Relaxation rate of a birth–death process with cooperatively repressed production

A count n = 0, 1, 2, … rises by one at rate b(n) = 6n + 10/(n² + 1) (division + cooperatively repressed production) and falls by one at rate d(n) = 0.05n(n − 1)(n − 2) + 16n/(n + 1) (three-body loss + Michaelis–Menten removal). Bound the generator's gap Δ, with no cut-off on n.

Bounds are rounded outwards (lower ones down, upper ones up), and the constant B in Hardy's inequality is rounded up. Percentages come from the printed bounds.

For any observable f, the differences f(n+1) − f(n) decay under a tridiagonal matrix whose row n is −d(n), a(n) = b(n) + d(n+1), −b(n+1). Constants drop out, so its lowest level is Δ. A positive trial vector with successive ratios v(n) gives Chen's Barta-type bound Δ ≥ inf κ(n), κ = a(n) − d(n)/v(n−1) − b(n+1)v(n).
With v = 1, κ = (3n⁸ + 12n⁷ − 102n⁶ − 588n⁵ − 1003n⁴ − 772n³ + 662n² + 828n + 560)/[20(n + 2)(n + 1)(n² + 1)(n² + 2n + 2)], and runs 7, −1/3, −101/30, −3.89, −3.46, −2.50, …. Its least value is at n = 3, and gives no bound.

From π(n+1)/π(n) = b(n)/d(n+1), the equilibrium π runs 0.0111, 0.0139, 0.0143, 0.0163, 0.0221, 0.0333, 0.0514, 0.0761, 0.1035, 0.1259, 0.1348, 0.1262, 0.1033, 0.0739, 0.0465, 0.0258, 0.0127, 0.0056, 0.0022, …, with median 10. Hardy's inequality gives Δ ≥ 1/(4B), where B is the largest product of a tail's probability and the resistance Σ1/(πb) between it and the median. From the unrounded π, the largest on each side are 0.03937 × 12.22 for n ≤ 2 and 0.2710 × 0.2434 for n ≥ 12. So Δ ≥ 1/(4 × 0.482) ≥ 0.518.

To force κ ≥ x, take p(n) = b(n+1)v(n) from the pivots p(n) = a(n) − x − b(n)d(n)/p(n−1). Long values of b, d and a are shown to five digits, but used unrounded:
n | b | d | a | p at x = 1.49, rounded down | at 1.5, up
0 | 10 | 0 | 18 | 16.51 | 16.5
1 | 11 | 8 | 65/3 | 14.846 | 14.834
2 | 14 | 32/3 | 26.3 | 14.751 | 14.734
3 | 19 | 12.3 | 33 | 15.667 | 15.639
4 | 418/17 | 14 | 2087/51 | 17.459 | 17.411
5 | 395/13 | 49/3 | 4559/91 | 20.183 | 20.095
6 | 1342/37 | 138/7 | 4497/74 | 23.852 | 23.688
7 | 42.2 | 24.5 | 659/9 | 28.385 | 28.076
8 | 626/13 | 1396/45 | 5704/65 | 33.636 | 33.047
9 | 2219/41 | 39.6 | 104.67 | 39.459 | 38.314
10 | 6070/101 | 556/11 | 124.27 | 45.791 | 43.481
11 | 4031/61 | 385/6 | 146.85 | 52.76 | 47.832
12 | 2090/29 | 1050/13 | 172.73 | 60.907 | 49.531
13 | 1327/17 | 3523/35 | 202.19 | 71.699 | 42.061
14 | 84.051 | 1862/15 | 235.55 | 88.542 | −14.005
15 | 90.044 | 151.5 | 273.10 | 117.54 | –
16 | 96.039 | 3112/17 | 315.15 | – | –
As p(15) ≥ b(16), continue with v = 1. Then κ(16 + j) − 1.49 ≥ (15j⁸ + 1980j⁷ + 113581j⁶ + 3696251j⁵ + 74582386j⁴ + 954578609j³ + 7558363640j² + 33791456858j + 65149765180)/[100(j + 17)(j + 18)(j² + 34j + 290)(j² + 32j + 257)] ≥ 0, so Δ ≥ 1.49. The pivot −14.005 shows that a finite block has a level at or below 1.5, so Δ ≤ 1.5.

The same two tests, with x optimized:
pivots kept | tail v | Δ ≥ | Δ ≤ | width over the best upper bound | seconds
3 | 1 | none | 6.49 | – | 0.5
6 | 1 | none | 2.47 | – | 0.5
9 | 1 | 0.0100 | 1.71 | 114% | 0.5
12 | 1 | 1.407 | 1.537 | 8.7% | 0.3
15 | 1 | 1.4899 | 1.4990 | 0.61% | 0.4
18 | 1 | 1.49356 | 1.49396 | 0.027% | 0.4
21 | 1 | 1.49367 | 1.49369 | 0.0013% | 0.4

So 1.49367 ≤ Δ ≤ 1.49369, a width of 0.0013% of the upper bound. Hardy reaches 35% of that bound. The test function n has ⟨b⟩/Var n ≈ 57.2/10.9, about 3.51 times that bound (uncertified).